Casimir bounds for spins 1/2 and 3/2 on a pair of butterflies sharing a wing tip

Sites 1, 2, 4, 5, 6 have spin s = 3/2; sites 3, 7 have spin s = 1/2. H = Σ J Sᵢ·Sⱼ over 10 bonds:
J = 4 on 1–3, 2–3, 5–7, 6–7
J = 3 on 1–4, 2–4, 4–5, 4–6
J = 2 on 1–2, 5–6
Bound E₀, the lowest of its 4096 energies, by splitting H into solvable pieces.

Bounds are rounded outwards (lower ones down, upper ones up). Gaps, the slack and its shares come from the printed numbers.

If H is a sum of pieces, E₀ is at least the sum of their lowest eigenvalues. S(A) sums the spins on the sites A, so S(A)² = Σ s(s+1) + 2Σ Sᵢ·Sⱼ. Two such spins of sizes a and b, coupled to c (written a ⊗ b → c), have S(A)·S(B) = [c(c+1) − a(a+1) − b(b+1)]/2. Images are under the 8 symmetries generated by (5 6), (1 2) and (1 5)(2 6)(3 7).

Minimizing each bond, E₀ ≥ −2×2×(3/2)×(3/2 + 1) − 4×4×(1/2)×(3/2 + 1) − 4×3×(3/2)×(3/2 + 1) = −80. That would need S₄·S(1,2,5,6) = −4×3.75 = −15, below its minimum −10.5.

A star is a site with some of its neighbours. A linear program shares the couplings among stars:
  2 S₄·S(1,2,5,6) ≥ −2×(3/2)×(6 + 1) = −21
  S₁·S(2,3,4) ≥ −(3/2)×(7/2 + 1) = −6.75; likewise S₂·S(1,3,4), S₅·S(4,6,7) and S₆·S(4,5,7)
  3 S₃·S(1,2) ≥ −3×(1/2)×(3 + 1) = −6; likewise S₇·S(5,6)
Pairs in several pieces get their full J: 2×1 = 2 on 1–2; 3 + 1 = 4 on 1–3; 2 + 1 = 3 on 1–4 (and pairs equivalent by symmetry). So E₀ ≥ −21 − 4×6.75 − 2×6 = −60. No weights do better: ⟨Sᵢ·Sⱼ⟩ = −3.125 on 1–2, 5–6; −1 on 1–3, 2–3, 5–7, 6–7; −2.625 on 1–4, 2–4, 4–5, 4–6 obeys all such inequalities at this energy. But it makes S(1,2,4)² = 11.25 + 2×(−3.125 − 2×2.625) = −5.5, below its minimum 0.75.

Adding triangles:
  S₄·S(1,2,5,6) ≥ −(3/2)×(6 + 1) = −10.5
  S(1,2,4)² ≥ (1/2)×(3/2) = 0.75; likewise S(4,5,6)²
  4 S₃·S(1,2) ≥ −4×(1/2)×(3 + 1) = −8; likewise S₇·S(5,6)
Pairs in several pieces get their full J: 2 + 1 = 3 on 1–4 (and pairs equivalent by symmetry). Subtract the squares' s(s+1) terms, 6×3.75 = 22.5. So E₀ ≥ −10.5 + 2×0.75 − 2×8 − 22.5 = −47.5. Bicliques such as S(1,2)·S(3,4) gain nothing.

S(A)², S(B)² and S(A)·S(B) commute, so mixed pieces are solvable too, bonded or not:
  −(41/100) S(1,2)·S(5,6,7) + (9/100) S(1,2)² + (49/200) S(5,6,7)² is least at 3 ⊗ 5/2 → 11/2: −(41/100)×(15/2) + (9/100)×12 + (49/200)×(35/4) = 119/800 [2 images]
  (41/100) S₃·S(1,2,5,6) + (3/200) S(1,2,5,6)² is least at 1/2 ⊗ 6 → 11/2: (41/100)×(−7/2) + (3/200)×42 = −161/200 [2 images]
  3 S₄·S(1,2,5,6) + (19/50) S(1,2,5,6)² is least at 3/2 ⊗ 5 → 7/2: 3×(−9) + (19/50)×30 = −78/5
  (31/10) S₃·S(1,2) + (51/200) S(1,2)² is least at 1/2 ⊗ 3 → 5/2: (31/10)×(−2) + (51/200)×12 = −157/50 [2 images]
Pairs in several pieces get their full J: 19/25 + 51/100 + 49/100 + 9/50 + 2×3/100 = 2 on 1–2; 31/10 + 49/100 + 41/100 = 4 on 1–3; 19/25 + 2×3/100 − 2×41/100 = 0 on 1–5; 41/100 − 41/100 = 0 on 1–7 (and pairs equivalent by symmetry). Subtract the squares' s(s+1) terms, 4×(15/4) + (49/100)×(3/4) = 6147/400. So E₀ ≥ 2×119/800 − 2×161/200 − 78/5 − 2×157/50 − 6147/400 = −964/25.

Any state's mean energy bounds E₀ from above. A collinear state with 3, 4, 7 down frustrates 1–2, 5–6 and gives −4×6.75 − 4×3 + 2×4.5 = −30. In a coupled state Sᵢ acts as gᵢS(A) (projection theorem), with g = 1 at first. Joining A to B adds the energy K times the product S(A)·S(B), where K = Σ J gᵢgⱼ over the bonds between them:
  Align S(1,2) to 3: g = 1/2, inner bonds 2×2.25 = 4.5.
  Align S(5,6) to 3: g = 1/2, inner bonds 2×2.25 = 4.5.
  S(5,6) with S₇, 3 ⊗ 1/2 → 5/2: product (8.75 − 12 − 0.75)/2 = −2, K = 2×4×(1/2) = 4, energy −8; g scales by (12 − 2)/8.75 = 8/7 and −1/7.
  S(1,2) with S₃, 3 ⊗ 1/2 → 5/2: product (8.75 − 12 − 0.75)/2 = −2, K = 2×4×(1/2) = 4, energy −8; g scales by (12 − 2)/8.75 = 8/7 and −1/7.
  S(1,2,3) with S(5,6,7), 5/2 ⊗ 5/2 → 5: product (30 − 8.75 − 8.75)/2 = 6.25, K = 0, energy 0; g scales by 1/2 and 1/2.
  S(1,2,3,5,6,7) with S₄, 5 ⊗ 3/2 → 7/2: product (15.75 − 30 − 3.75)/2 = −9, K = 4×3×(2/7) = 24/7, energy −216/7.
So E₀ ≤ 2×4.5 − 2×8 − 216/7 = −265/7, with S = 7/2.

method | certified E₀ | relative gap to −38.016
10 bonds | ≥ −80.000 | 110%
+ 29 stars | ≥ −60.000 | 58%
+ 4 triangles | ≥ −47.500 | 25%
+ 2 bicliques | ≥ −47.500 | 25%
7 pieces as above | ≥ −38.560 | 1.4%
best mixed pieces found (<0.1 s) | ≥ −38.501 | 1.3%
SDP, ⟨O†O⟩ ≥ 0 for O linear in the spins (7 moments, <0.1 s) | ≥ −56.833 | 49%
SDP, O quadratic (49 moments, <0.1 s) | ≥ −38.260 | 0.64%
collinear | ≤ −30.000 | 21%
coupled | ≤ −37.857 | 0.42%
diagonalization (blocks ≤ 136, <0.1 s) | −38.017 to −38.016 | 0

Uncertified ⟨Sᵢ·Sⱼ⟩, averaged over images, in the ground state (coupled state in brackets): 2.25 (2.25) on 1–2, −0.99 (−1.00) on 1–3, −2.59 (−2.57) on 1–4. The last split's slack, −38.016 + 38.56 = 0.544, divides among its pieces by how far their means in that state (from unrounded correlations) exceed their minima:
piece | mean | minimum | share with images
0.41 S₃·S(1,2,5,6) + 0.015 S(1,2,5,6)² | −0.705 | −0.805 | 37%
−0.41 S(1,2)·S(5,6,7) + 0.09 S(1,2)² + 0.245 S(5,6,7)² | 0.246 | 119/800 | 36%
3.1 S₃·S(1,2) + 0.255 S(1,2)² | −3.094 | −3.14 | 17%
3 S₄·S(1,2,5,6) + 0.38 S(1,2,5,6)² | −15.541 | −15.6 | 11%
Rounding makes the shares total 101%.

Diagonalization finds S = 7/2 for the ground state. It puts other total spins, led by 5/2, above −37.435, so at least 0.581 higher.